Casimir bounds for Cu₉Mn₃ as a ring of 4 linked triangles

Sites 1, 9, 11 are Mn²⁺ (s = 5/2); sites 2…8, 10, 12 are Cu²⁺ (s = 1/2). H = Σ J Sᵢ·Sⱼ over 16 bonds (model values, cm⁻¹):
J = 30 on 3–4, 6–7
J = 20 on 1–2, 1–3, 2–3, 4–5, 4–6, 5–6, 7–8, 7–9, 8–9, 10–11, 10–12, 11–12
J = 10 on 1–12, 9–10
Bound E₀, the lowest of its 110,592 energies, by splitting H into solvable pieces.

Bounds, including those in the coupled state's steps, are rounded outwards (lower ones down, upper ones up). Gaps, the slack and its shares come from the printed numbers.

If H is a sum of pieces, E₀ is at least the sum of their lowest eigenvalues. S(A) sums the spins on the sites A, so S(A)² = Σ s(s+1) + 2Σ Sᵢ·Sⱼ. Two such spins of sizes a and b, coupled to c (written a ⊗ b → c), have S(A)·S(B) = [c(c+1) − a(a+1) − b(b+1)]/2. Images are under (1 9)(2 8)(3 7)(4 6)(10 12).

Minimizing each bond, E₀ ≥ −6×20×(1/2)×(5/2 + 1) − 2×10×(1/2)×(5/2 + 1) − 6×20×(1/2)×(1/2 + 1) − 2×30×(1/2)×(1/2 + 1) = −380. That would need S₃·S(1,2,4) = −1.75 − 2×0.75 = −3.25, below its minimum −2.25.

A star is a site with some of its neighbours. A linear program shares the couplings among stars:
  20 S₃·S(1,2,4) ≥ −20×(1/2)×(7/2 + 1) = −45; likewise S₇·S(6,8,9)
  10 S₄·S(3,5,6) ≥ −10×(1/2)×(3/2 + 1) = −12.5; likewise S₆·S(4,5,7)
  10 S₁₀·S(9,11,12) ≥ −10×(1/2)×(11/2 + 1) = −32.5; likewise S₁₂·S(1,10,11)
  10 S₅·S(4,6) ≥ −10×(1/2)×(1 + 1) = −10
  10 S₁₁·S(10,12) ≥ −10×1×(5/2 + 1) = −35
  20 S₁·S₂ ≥ −20×(1/2)×(5/2 + 1) = −35; likewise S₈·S₉
Pairs in several pieces get their full J: 20 + 10 = 30 on 3–4; 2×10 = 20 on 4–5, 4–6, 10–11, 10–12 (and pairs equivalent by symmetry). So E₀ ≥ −2×45 − 2×12.5 − 2×32.5 − 10 − 35 − 2×35 = −295. No weights do better: ⟨Sᵢ·Sⱼ⟩ = −1.75 on 1–2, 8–9, 10–11, 11–12; −1.5 on 1–3, 7–9; −1.25 on 1–12, 9–10; −0.25 on 2–3, 4–6, 7–8, 10–12; −0.5 on 3–4, 4–5, 5–6, 6–7 obeys all such inequalities at this energy. But it makes S(4,5,6)² = 2.25 + 2×(−2×0.5 − 0.25) = −0.25, below its minimum 0.75.

Adding triangles:
  5 S₁₀·S(9,11,12) ≥ −5×(1/2)×(11/2 + 1) = −16.25; likewise S₁₂·S(1,10,11)
  10 S(1,2,3)² ≥ 10×(3/2)×(5/2) = 37.5; likewise S(7,8,9)²
  20 S₄·S(3,5) ≥ −20×(1/2)×(1 + 1) = −20; likewise S₆·S(5,7)
  10 S₄·S(3,6) ≥ −10×(1/2)×(1 + 1) = −10; likewise S₆·S(4,7)
  5 S₁₀·S(9,11) ≥ −5×(1/2)×(5 + 1) = −15; likewise S₁₂·S(1,11)
  5 S(10,11,12)² ≥ 5×(3/2)×(5/2) = 18.75
Pairs in several pieces get their full J: 2×5 = 10 on 1–12; 20 + 10 = 30 on 3–4; 2×10 = 20 on 4–6; 10 + 2×5 = 20 on 10–11, 10–12 (and pairs equivalent by symmetry). Subtract the squares' s(s+1) terms, 50×0.75 + 25×8.75 = 256.25. So E₀ ≥ −2×16.25 + 2×37.5 − 2×20 − 2×10 − 2×15 + 18.75 − 256.25 = −285.

S(A)², S(B)² and S(A)·S(B) commute, so mixed pieces are solvable too, bonded or not:
  20 S(1,4)·S(2,3) + 20 S(2,3)² is least at 3 ⊗ 1 → 2: 20×(−4) + 20×2 = −40 [2 images]
  −20 S₂·S(3,4) + 5 S(3,4)² is least at 1/2 ⊗ 1 → 3/2: −20×0.5 + 5×2 = 0 [2 images]
  10 S(4,5,6)² ≥ 10×(1/2)×(3/2) = 7.5
  10 S₁₀·S(9,11) ≥ −10×(1/2)×(5 + 1) = −30; likewise S₁₂·S(1,11)
  10 S₁₁·S(10,12) + 10 S(10,12)² is least at 5/2 ⊗ 1 → 3/2: 10×(−3.5) + 10×2 = −15
Pairs in several pieces get their full J: 40 − 20 = 20 on 2–3; 20 − 20 = 0 on 2–4; 20 + 10 = 30 on 3–4; 2×10 = 20 on 10–11 (and pairs equivalent by symmetry). Subtract the squares' s(s+1) terms, 150×0.75 = 112.5. So E₀ ≥ −2×40 + 7.5 − 2×30 − 15 − 112.5 = −260.

Any state's mean energy bounds E₀ from above. A collinear state with 2, 3, 5, 7, 8, 10, 12 down frustrates 2–3, 4–6, 7–8, 10–12 and gives −6×25 − 2×12.5 − 2×7.5 − 2×5 + 4×5 = −180. In a coupled state Sᵢ acts as gᵢS(A) (projection theorem), with g = 1 at first. Joining A to B adds the energy K times the product S(A)·S(B), where K = Σ J gᵢgⱼ over the bonds between them:
  Align S(3,5) to 1: g = 1/2.
  S₁ with S₂, 5/2 ⊗ 1/2 → 2: product (6 − 8.75 − 0.75)/2 = −1.75, K = 20, energy −35; g scales by (8.75 − 1.75)/6 = 7/6 and −1/6.
  S(3,5) with S₄, 1 ⊗ 1/2 → 1/2: product (0.75 − 2 − 0.75)/2 = −1, K = 30×(1/2) + 20×(1/2) = 25, energy −25; g scales by (2 − 1)/0.75 = 4/3 and −1/3.
  S(1,2) with S(3,4,5), 2 ⊗ 1/2 → 3/2: product (3.75 − 6 − 0.75)/2 = −1.5, K = 20×(2/3)×(7/6) + 20×(−1/6)×(2/3) = 40/3, energy −20; g scales by (6 − 1.5)/3.75 = 6/5 and −1/5.
  S(1…5) with S₁₁, 3/2 ⊗ 5/2 → 4: product (20 − 3.75 − 8.75)/2 = 3.75, K = 0, energy 0; g scales by (3.75 + 3.75)/20 = 3/8 and 5/8.
  S₈ with S₉, 1/2 ⊗ 5/2 → 2: product (6 − 0.75 − 8.75)/2 = −1.75, K = 20, energy −35; g scales by (0.75 − 1.75)/6 = −1/6 and 7/6.
  S₆ with S(8,9), 1/2 ⊗ 2 → 5/2: product (8.75 − 0.75 − 6)/2 = 1, K = 0, energy 0; g scales by (0.75 + 1)/8.75 = 1/5 and 4/5.
  S(1…5,11) with S₁₂, 4 ⊗ 1/2 → 7/2: product (15.75 − 20 − 0.75)/2 = −2.5, K = 10×(21/40) + 20×(5/8) = 17.75, energy −44.375; g scales by (20 − 2.5)/15.75 = 10/9 and −1/9.
  S(6,8,9) with S₇, 5/2 ⊗ 1/2 → 2: product (6 − 8.75 − 0.75)/2 = −1.75, K = 30×(1/5) + 20×(−2/15) + 20×(14/15) = 22, energy −38.5; g scales by (8.75 − 1.75)/6 = 7/6 and −1/6.
  S(1…5,11,12) with S(6,7,8,9), 7/2 ⊗ 2 → 11/2: product (35.75 − 15.75 − 6)/2 = 7, K = 20×(1/36)×(7/30) + 20×(−1/18)×(7/30) = −7/54, energy −49/54; g scales by (15.75 + 7)/35.75 = 7/11 and 4/11.
  S(1…9,11,12) with S₁₀, 11/2 ⊗ 1/2 → 5: product (30 − 35.75 − 0.75)/2 = −3.25, K = 10×(196/495) + 20×(175/396) + 20×(−7/99) = 1127/99, energy < −36.99.
So E₀ ≤ −2×35 − 25 − 20 − 44.375 − 38.5 − 49/54 − 36.99 < −235.77, with S = 5.

method | certified E₀ | relative gap to −244.54
16 bonds | ≥ −380.00 | 55%
+ 36 stars | ≥ −295.00 | 21%
+ 4 triangles | ≥ −285.00 | 17%
8 pieces as above | ≥ −260.00 | 6.3%
best mixed pieces found on pairs, ≤ 6 connected sites, stars or bicliques (0.3 s) | ≥ −257.66 | 5.4%
SDP, ⟨O†O⟩ ≥ 0 for O linear in the spins (36 moments, <0.1 s) | ≥ −376.10 | 54%
SDP, O quadratic (883 moments, 1 s) | ≥ −245.18 | 0.26%
collinear | ≤ −180.00 | 26%
coupled | ≤ −235.77 | 3.6%
matrix-product state (66 multiplets kept, S = 5, 2 s) | ≤ −244.54 | 0

Uncertified ⟨Sᵢ·Sⱼ⟩, averaged over images, in the matrix-product state (coupled state in brackets): −1.75 (−1.75) on 1–2, −1.53 (−1.40) on 1–3, −1.25 (−1.30) on 1–12, 0.22 (0.20) on 2–3, −0.39 (−0.43) on 3–4, −0.44 (−0.30) on 4–5, 0.19 (0.05) on 4–6, −1.61 (−1.50) on 10–11, 0.22 (0.23) on 10–12. The last split's slack, −244.54 + 260 = 15.46, divides among its pieces by how far their means in that state (from unrounded correlations) exceed their minima:
piece | mean | minimum | share with images
20 S(1,4)·S(2,3) + 20 S(2,3)² | −37.4 | −40 | 34%
−20 S₂·S(3,4) + 5 S(3,4)² | 2.06 | 0 | 27%
10 S₁₀·S(9,11) | −28.67 | −30 | 17%
10 S₁₁·S(10,12) + 10 S(10,12)² | −12.8 | −15 | 14%
10 S(4,5,6)² | 8.8 | 7.5 | 8%